Moment hierarchy for the mixed-spin (3/2, 1) Heisenberg model on the boracite net

Spins 3/2 (A sites) and 1 (B sites) sit on the infinite boracite net (four- and three-coordinated sites). Its 3D cell has seven sites (A1 to A3, B1 to B4), and B4(1,0,0) is B4 shifted by (1,0,0) cells. Each cell's twelve bonds are equivalent, with J = 1: A1–B1, A1–B2, A1–B3, A1–B4(1,0,0), A2–B1, A2–B2(−1,−1,0), A2–B3(0,−1,0), A2–B4, A3–B1(0,0,1), A3–B2(−1,0,1), A3–B3, A3–B4.
H = Σ J Sᵢ·Sⱼ counts each bond once, with ħ = 1. Bound the ground-state energy per site, e.

Bounds and proved ranges are rounded outwards (lower ends down, upper ends up). Gaps and percentages come from the printed numbers.

Let c be the mean of ⟨S·S⟩ over the bonds. Then e = (12/7)c. Squares give a first bound. Their four-spin terms cancel by S×S = iS, and an unbonded pair is given its extreme S·S.
Let S be B1's spin, and L the sum over A1, A2, A3(0,0,−1). For U = −5.5 S − L + iS×L and V = 5.5 + S·L,
  0 ≤ U†·U + V² = 90.75 + 30S·L + 3L².
On average S·L = 3c and L² ≤ 24.75, so 90c ≥ −165.
Multiplying by 0.01905 gives e ≥ −3.14325 + R, with the remainder R = −0.00022 c (rounded away from zero). Since c ≤ 3/2, R ≥ −0.00033. So e ≥ −3.1436.

Any state bounds e from above. These repeat a unit along the given cell vectors, perhaps with commuting or disjoint gates on top, so that interval arithmetic can evaluate them on the infinite lattice.
optimized unit | repeated by | e ≤
seven unentangled spins | (1,0,0) (0,1,0) (0,0,1) | −2.5714
seven spins with 12 commuting gates exp(−iθSᶻSᶻ), one a bond, in local axes | (1,0,0) (0,1,0) (0,0,1) | −2.8910
one 8-site and one 6-site cluster | (1,0,0) (0,1,1) (0,1,−1) | −2.7783
one 8-site and one 6-site cluster joined by six 2-site gates | (1,0,0) (0,1,1) (0,1,−1) | −2.8725

The matrix ⟨P†Q⟩ over any list of operators is positive semidefinite in every state. A ground state averaged over symmetries keeps its energy, so entries can be equated under translations and 24 point operations, and many vanish or coincide by spin symmetries and time reversal. Optimizing over the remaining entries, or moments, is a semidefinite program, whose dual certificate is verified in interval arithmetic. Lists are centred on A1 and B1, with 1 included, and reach is the sum of an operator's sites' distances from the centre, in bonds. For example, with A1, B1, B2 as sites 0 to 2, the matrix's real part, summed over components, includes
P \ Q | S₀ | S₁ | S₂ | iS₀×S₁ | iS₀×S₂
S₀ | 15/4 | c | c | −c | −c
S₁ | c | 2 | ⟨S₁·S₂⟩ | c | 0
S₂ | c | ⟨S₁·S₂⟩ | 2 | 0 | c
iS₀×S₁ | −c | c | 0 | 15/2 − c − ⟨(S₀·S₁)²⟩ | (15/4)⟨S₁·S₂⟩ − Re⟨(S₀·S₁)(S₀·S₂)⟩
iS₀×S₂ | −c | 0 | c | (15/4)⟨S₁·S₂⟩ − Re⟨(S₀·S₁)(S₀·S₂)⟩ | 15/2 − c − ⟨(S₀·S₂)²⟩

rung | operators added (how many at each centre) | moments | e ≥ | relative gap to −2.8910 | seconds
1 | Sᵢ to reach 1 (5+4) | 4 | −4.6948 | 62% | <0.1
2 | Sᵢ to reach 5 (123+106) | 158 | −4.6948 | 62% | 0.2
3 | Sᵢ·Sⱼ on bonds to reach 7 (72+72) | 301 | −4.6948 | 62% | 0.3
4 | Sᵢ×Sⱼ on bonds to reach 5 (36+30) | 409 | −3.0355 | 5.0% | 0.7
5 | rank-2 SᵢSⱼ on bonds to reach 5 (36+30) | 409 | −3.0355 | 5.0% | 0.7
6 | products of spins two steps apart to reach 2 (42+36) | 713 | −2.9987 | 3.7% | 1
7 | three-spin products to reach 3 (56+48) | 1377 | −2.9828 | 3.2% | 3
8 | Sᵢ to reach 6 (191+190); Sᵢ·Sⱼ on bonds to reach 9 (156+129); Sᵢ×Sⱼ on bonds to reach 9 (156+129); rank-2 SᵢSⱼ on bonds to reach 9 (156+129); products of spins two steps apart to reach 4 (138+126); three-spin products to reach 5 (72+84) | 4318 | −2.9730 | 2.8% | 32
Rank 2 is the symmetric traceless part of the tensor product, and pairs two steps apart get all three products. Three-spin products live on connected triples, as Sᵢ(Sⱼ·Sₖ) and Sᵢ·(Sⱼ×Sₖ). The levels of a bond require c ≥ −2.5, but rungs 1, 2 and 3 have −2.739, −2.739 and −2.739. Rung 4 has −1.771.

Starting from rung 7's −2.9828, each group of operators is either dropped or extended by one shell, and the extensions' gains were used to choose rung 8:
operators | e ≥ if dropped | next reach (how many) | moments | e ≥ if extended
Sᵢ | −3.0475 | 6 (191+190) | 1851 | −2.9801
Sᵢ·Sⱼ on bonds | −2.9918 | 9 (156+129) | 1654 | −2.9827
Sᵢ×Sⱼ on bonds | −3.0443 | 7 (72+72) | 1698 | −2.9783
rank-2 SᵢSⱼ on bonds | −2.9828 | 7 (72+72) | 1698 | −2.9828
products of spins two steps apart | −2.9940 | 4 (138+126) | 2009 | −2.9802
three-spin products | −2.9987 | 5 (72+84) | 1763 | −2.9813
Dropping Sᵢ costs most, 0.0647 or 70% of that rung's gap. Of the extensions that were run, that of Sᵢ×Sⱼ on bonds gains most, 0.0045 or 4.9% of that rung's gap.

Rung 8 raises the −3.1436 worked out above to −2.9730, with a separate certificate that isn't printed. So −2.9730 ≤ e ≤ −2.8910, which is 0.3196 to 0.4016 below the unentangled state's −2.5714. Quantum Monte Carlo on 1512 sites at temperature 1/20 gives an uncertified −2.9470 ± 0.0005, 32% of the way from the lower bound to the upper. Minimizing and maximizing a mean under rung 7 and e ≤ −2.8910 bounds it too.
symmetry-averaged mean | rung 8, uncertified | proved range
S·S on A1–A2 (2 steps) | 1.974 | 1.588 to 2.195
S·S on A1–B4 (3 steps) | −1.288 | −1.585 to −0.820
S·S on A1–B1(0,1,0) (3 steps) | −1.250 | −1.534 to −0.763
S·S on A1–A1(1,0,0) (4 steps) | 1.908 | ≥ 0.831
S·S on A1–A1(0,1,0) (4 steps) | 1.881 | ≥ 0.866 (valid, but the solve stopped short)